Covering a molecule with small reduced density matrices: 6 electrons in 5 orbitals of the molecule C=NS

The molecule CH₃NS (SMILES C=NS). Bond lengths in Å: C–N 1.26; C–H4 1.08. We keep 6 electrons in 5 atom-centred combinations of RHF/cc-pVDZ orbitals, and freeze the other 26. They are 1 = sp(C→H4), 2 = s(H4), 3 = sp(N), 4 = p(C), 5 = p(N).

H = Σ h_pq E_pq + ½ Σ (pq|rs)(E_pq E_rs − δ_qr E_ps), where E_pq = a_p†a_q + b_p†b_q, and a and b annihilate up and down electrons. Our bounds are for this finite model, defined by these rounded integrals, with h_pq = h_qp, (pq|rs) = (qp|rs) = (rs|pq) and all others zero. All energies are in millihartree.
h11 = −2534, h22 = −1975, h33 = −2774, h44 = −2313, h55 = −2637, h12 = −424, h13 = −58, h23 = 10, h45 = −134
(11|11) = 824, (11|22) = 508, (11|33) = 315, (11|44) = 602, (11|55) = 339, (22|22) = 801, (22|33) = 242, (22|44) = 372, (22|55) = 245, (33|33) = 744, (33|44) = 318, (33|55) = 632, (44|44) = 591, (44|55) = 357, (55|55) = 724
(12|12) = 16, (13|13) = 3, (14|14) = 64, (15|15) = 1, (23|23) = 1, (24|24) = 5, (34|34) = 3, (35|35) = 68, (45|45) = 7
(11|12) = 6, (11|13) = −18, (11|23) = −4, (11|45) = −12, (22|12) = 28, (22|13) = −10, (22|23) = −4, (22|45) = −4, (33|12) = −5, (33|23) = 10, (33|45) = −16, (44|12) = −11, (44|13) = −5, (44|23) = −3, (44|45) = −4, (55|12) = −8, (55|13) = 5, (55|23) = 5, (55|45) = −12
(12|13) = −2, (13|45) = 2, (14|15) = −5, (14|24) = 3, (14|34) = −6, (14|35) = 7, (15|34) = 1, (15|35) = −1, (24|34) = −1, (24|35) = 1, (25|35) = −1, (34|35) = −7

We want to raise a lower bound on the energy E of the lowest singlet by treating small clusters of orbitals exactly. Which clusters should they be, and how much does it matter that they agree where they overlap? The variational 2-RDM (two-electron reduced density matrix) lower bound, or bootstrap, is a semidefinite program. Its unknowns are the one- and two-body moments (expectation values), and it minimizes ⟨H⟩ under conditions that the true state meets. The moments that it finds, the minimizer, need not be those of any state. They can be taken real, and averaged over spin rotations and the changes of orbitals' signs that leave H unchanged. We start with the sum rules ⟨N⟩ = 6, ⟨E_pq N⟩ = 6⟨E_pq⟩ and ⟨S²⟩ = 0, and with ⟨O†O⟩ ≥ 0 for every O that removes two electrons (the P condition), adds two (Q) or moves one (G). At each step we try several further conditions, and keep the cheapest that gains at least two thirds as much as the best.

For orbital 1, say, α1 = a1†a1, β1 = b1†b1, α1′ = 1 − α1, n1 = E11, m1 = 2 − n1, q1 = n1 − 1, S1 is its spin, and s1 projects on single occupation. A configuration lists the number of electrons in each orbital. The upper bound comes from a trial state, here the lowest singlet eigenvector, at −9914.193. Its main configurations, with their weights rounded down, are 11211 38.9%, 20211 18.0%, 11202 11.0%, 02211 10.3%, 11220 6.8%, 20202 5.9%. Numbers are computed in floating point unless they are called proved. Proved bounds are rounded outwards. Unproved energies and gains can be off by 1 in their last digit, as we round them so that they add up. Working uses the printed numbers, an expectation value given without working uses the unrounded moments, and a 0 may be a small number rounded.

Step 1. P, Q and G give −9915.999, which leaves a gap of 1.806. We show a few of the moments, rounded, in units of 10⁻⁴. We mostly pick ones that differ a lot from the trial state's, or that a test below depends on.
moment | meaning | trial state | minimizer
S1·S4 | spin correlation of sp(C→H4) and p(C) | 156 | 239
S1·S5 | spin correlation of sp(C→H4) and p(N) | −165 | −241
S2·S4 | spin correlation of s(H4) and p(C) | −165 | −241
S2·S5 | spin correlation of s(H4) and p(N) | 156 | 238
S4·S5 | spin correlation of p(C) and p(N) | −5087 | −5110
E13 | an electron from sp(N) to sp(C→H4) | 979 | 992
E41E51 | electrons from sp(C→H4) to p(C) and from sp(C→H4) to p(N) | 60 | 188
Against the trial state, the minimizer changes the terms of H that move no electrons by −3.07. Among the others, it saves most on moving an electron from sp(N) to sp(C→H4) (−0.18), then two electrons from sp(C→H4) to p(C) and p(N) (−0.13), then an electron from sp(N) to s(H4) (−0.11).

Erdahl's T1 condition is ⟨O†O + OO†⟩ ≥ 0 for any sum O of products of three annihilators. The three-body terms cancel. T2 is like T1, but for products of a creator followed by two annihilators. The negative eigenvalues of the whole T1 matrix, over spin orbitals, add up to −246 in those units, with most weight on products of the orbitals 124 (13%), 125 (13%), 145 (10%) and 245 (10%). Those of T2 add up to −1619, led by 4†12 (5%), 5†12 (5%), 4†45 (4%) and 5†45 (4%).

To find the numbered tests, we scan thousands of simple inequalities at the minimizer, and pick a few that it breaks, favouring short ones with a large estimated gain.

T2′ extends T2 by letting each of its two squares add its own single annihilators, on any of the same orbitals, to O.
(1) This tests the spins and occupations of sp(C→H4), p(C) and p(N) with the T2′ operators u = E41a4, v = a5E51 and w = n4a1, writing (u,v) for ⟨u†v + vu†⟩.
(u,u) = ⟨½ + ½ q4 + ½ s4 − 2 S1·S4⟩ = 7528
(v,v) = ⟨½ − ½ q5 + ½ s5 − 2 S1·S5⟩ = 8475
(w,w) = ⟨2 + 2 q4 − s4⟩ = 11569
(u,v) = ⟨−¼ − ¼ q4 + ¼ q5 + ¼ q4q5 + S4·S5⟩ = −7991
(u,w) = ⟨−1 − q4 + ½ s4⟩ = −5785
(v,w) = ⟨½ + ½ q4 − ½ q5 − ½ q4q5⟩ = 5762
For O = 20u + 18v + w, (O,O) = 400(7528) + 324(8475) + 11569 + 720(−7991) + 40(−5785) + 36(5762) = −8819, which is impossible. The trial state gives 12812.

We can ask that a few orbitals have a positive reduced density matrix, with only the electron numbers and spins that the other orbitals can complete. Its higher moments are new unknowns, shared with any other condition on those orbitals.
A condition's cost is its number of Lagrange multipliers: one for an equation or inequality, and r(r + 1)/2 for each spin block with r rows, which makes 1000 for P, Q and G. Its least eigenvalue is that of its matrix at the current minimizer, in the moments' units, with a row for each distinct product of operators. Its gain is the rise in the bound when we add it and solve again. A density matrix has a row for each allowed state. Higher moments are chosen to make the least eigenvalue as large as possible, even where kept conditions share them.
We rank the small sets of orbitals by an estimate of their gain, and try the leading ones and a few others.
condition | cost | least eigenvalue | gain
density matrix of {1,2,4} | 91 | −1.8 | 0.760
density matrix of {1,2,5} | 91 | −1.7 | 0.690
density matrix of {1,4,5} | 91 | −2.2 | 1.050
density matrix of {2,3,4} | 91 | −0.01 | 0.000
We keep the density matrix of {1,4,5}, and the gap falls to 0.756.

Braces limit O to some orbitals. Doublet or quartet limits O to that spin.
How much of that density matrix was needed? Each of these follows from it, and is tried in its place.
condition | cost | least eigenvalue | gain | part of its gain
T1 on {1,4,5} | 37 | −3.3 | 0.028 | 3%
quartet T2 on {1,4,5} | 45 | −8.4 | 0.419 | 40%
density matrices of {1,4}, {1,5} and {4,5} | 45 | 0.01 | 0.000 | 0%
T2′ on {1,4,5} | 606 | −16 | 0.649 | 62%
T1 on {1,4,5} plus T2′ on {1,4,5} | 643 | – | 0.649 | 62%

Step 2. The unit is now 10⁻⁵.
moment | meaning | trial state | minimizer
q1 | excess electrons in sp(C→H4) | 12563 | 12677
S1·S5 | spin correlation of sp(C→H4) and p(N) | −1649 | −1852
S2·S5 | spin correlation of s(H4) and p(N) | 1561 | 1764
E41² | a pair from sp(C→H4) to p(C) | −708 | −1285
E21m1 | an electron from sp(C→H4) to s(H4), times holes in sp(C→H4) | 41291 | 41172

(2) This tests the amplitude for moving an electron from sp(C→H4) to s(H4) with the T1 operators u = a1a2b2 and v = a1b1a2.
(u,u) = ⟨α1α2β2 + α1′α2′β2′⟩ = ⟨½ − ½ s2 + ½ q1q2⟩ = 50000 − ½(57717) + ½(−41856) = 213.5
(v,v) = ⟨α1β1α2 + α1′β1′α2′⟩ = ⟨½ − ½ s1 + ½ q1q2⟩ = 50000 − ½(57391) + ½(−41856) = 376.5
(u,v) = ⟨b2†b1 − b2†b1α1 − b2†b1α2⟩ = ⟨−½ E21n2 + ½ E21m1⟩ = −½(41825) + ½(41172) = −326.5
For O = 4u + 3v, (O,O) = 16(213.5) + 9(376.5) + 24(−326.5) = −1031.5, which is impossible. The trial state gives 645.

(3) X = q1 + q2, the electrons in sp(C→H4) and s(H4) less 2, takes integer values, so X² ≥ X.
⟨X⟩ = ⟨q1 + q2⟩ = 12677 + (−11450) = 1227
⟨X²⟩ = ⟨2 − s1 − s2 + 2 q1q2⟩ = 200000 − 57391 − 57717 + 2(−41856) = 1180
⟨½X(X − 1)⟩ = ½(1180) − ½(1227) = −23.5, which is impossible. The trial state gives 67.

An independent density matrix keeps its higher moments to itself, which matters only if it has two or more orbitals in common with another.
condition | cost | least eigenvalue | gain if independent | gain
density matrix of {1,2} | 15 | −10 | – | 0.126
density matrix of {1,2,3} | 91 | −14 | – | 0.521
density matrix of {1,2,4} | 91 | −15 | 0.427 | 0.428
density matrix of {1,2,5} | 91 | −15 | 0.427 | 0.434
We keep the density matrix of {1,2,3}, and the gap falls to 0.235.

Step 3.
moment | meaning | trial state | minimizer
q1q4 | excess electrons in sp(C→H4) times excess electrons in p(C) | −2963 | −3184
S3·S4 | spin correlation of sp(N) and p(C) | 0 | 18
S3·S5 | spin correlation of sp(N) and p(N) | 0 | −20
E13 | an electron from sp(N) to sp(C→H4) | 9794 | 9833
E41² | a pair from sp(C→H4) to p(C) | −708 | −908

The negative eigenvalues of T1 add up to −883, led by 245 (9%), 445 (9%), 145 (8%) and 124 (8%). Those of T2 add up to −5445, led by 5†24 (5%), 4†15 (5%), 4†12 (5%) and 4†45 (4%).

condition | cost | least eigenvalue | gain if independent | gain
density matrix of {1,2,4} | 91 | −5.0 | 0.017 | 0.040
density matrix of {1,2,5} | 91 | −2.7 | 0.013 | 0.030
density matrix of {1,3,4} | 91 | 0.15 | 0.000 | 0.003
density matrix of {2,4,5} | 91 | −0.33 | 0.002 | 0.002
The last addition has cut the gain of the density matrix of {1,2,5} from 0.434 to 0.030. We keep the density matrix of {1,2,4}, and the gap falls to 0.195.

Step 4.
moment | meaning | trial state | minimizer
q1q4 | excess electrons in sp(C→H4) times excess electrons in p(C) | −2963 | −3110
q1q5 | excess electrons in sp(C→H4) times excess electrons in p(N) | 2929 | 3050
q2q4 | excess electrons in s(H4) times excess electrons in p(C) | 2568 | 2672
E13 | an electron from sp(N) to sp(C→H4) | 9794 | 9851
E41² | a pair from sp(C→H4) to p(C) | −708 | −815
Against the trial state, the minimizer changes the terms of H that move no electrons by −0.260. Among the others, it saves most on moving an electron from sp(N) to sp(C→H4) (−0.079), then a pair from sp(C→H4) to p(C) (−0.069), then an electron from sp(N) to s(H4) (−0.040).

condition | cost | least eigenvalue | gain if independent | gain
density matrix of {1,2,5} | 91 | 0.03 | 0.000 | 0.009
density matrix of {1,3,4} | 91 | 0.09 | 0.000 | 0.010
density matrix of {1,3,5} | 91 | 0.01 | 0.000 | 0.006
The last addition has raised the gain of the density matrix of {1,3,4} from 0.003 to 0.010. We keep the density matrix of {1,3,4}, and the gap falls to 0.185.

Step 5.
moment | meaning | trial state | minimizer
q1q4 | excess electrons in sp(C→H4) times excess electrons in p(C) | −2963 | −3105
q1q5 | excess electrons in sp(C→H4) times excess electrons in p(N) | 2929 | 3060
S3·S5 | spin correlation of sp(N) and p(N) | 0 | −10
E13 | an electron from sp(N) to sp(C→H4) | 9794 | 9843
E41² | a pair from sp(C→H4) to p(C) | −708 | −814

The negative eigenvalues of T1 add up to −481, led by 445 (13%), 115 (7%), 344 (7%) and 122 (6%). Those of T2 add up to −2460, led by 4†12 (8%), 5†12 (5%), 1†24 (4%) and 2†14 (4%).

condition | cost | least eigenvalue | gain if independent | gain
density matrix of {1,2,5} | 91 | 0.02 | 0.000 | 0.007
density matrix of {1,3,5} | 91 | 0.06 | 0.000 | 0.001
density matrix of {2,3,4} | 91 | 0.22 | 0.000 | 0.002
density matrix of {2,4,5} | 91 | −0.03 | 0.001 | 0.015
We keep the density matrix of {2,4,5}, and the gap falls to 0.170.

These five additions cost 455. Leaving out each addition in turn would lose 0.019, 0.099, 0.061, 0.017 and 0.015. For comparison, P, Q and G would leave 0.151 with the density matrices of all triples at a cost of 910, or 0.131 with all of T1 at a cost of 875, or 0.006 with all of T2′ at a cost of 10455.

For the conditions that we kept, the Lagrange multipliers write H as a constant plus terms with nonnegative expectation values (a sum-of-squares certificate, too long to print). Rounding them and the trial state, checking in exact arithmetic and rounding the result outwards proves −9914.363 ≤ E ≤ −9914.192.
Evaluating the certificate in the trial state shows where the remaining gap is, rounded so as to add up: 0.027 in P, 0.022 in Q, 0.091 in G, 0.015 in the density matrix of {1,4,5}, 0.001 in the density matrix of {1,2,3}, 0.007 in the density matrix of {1,2,4}, 0.004 in the density matrix of {1,3,4} and 0.003 in the density matrix of {2,4,5}.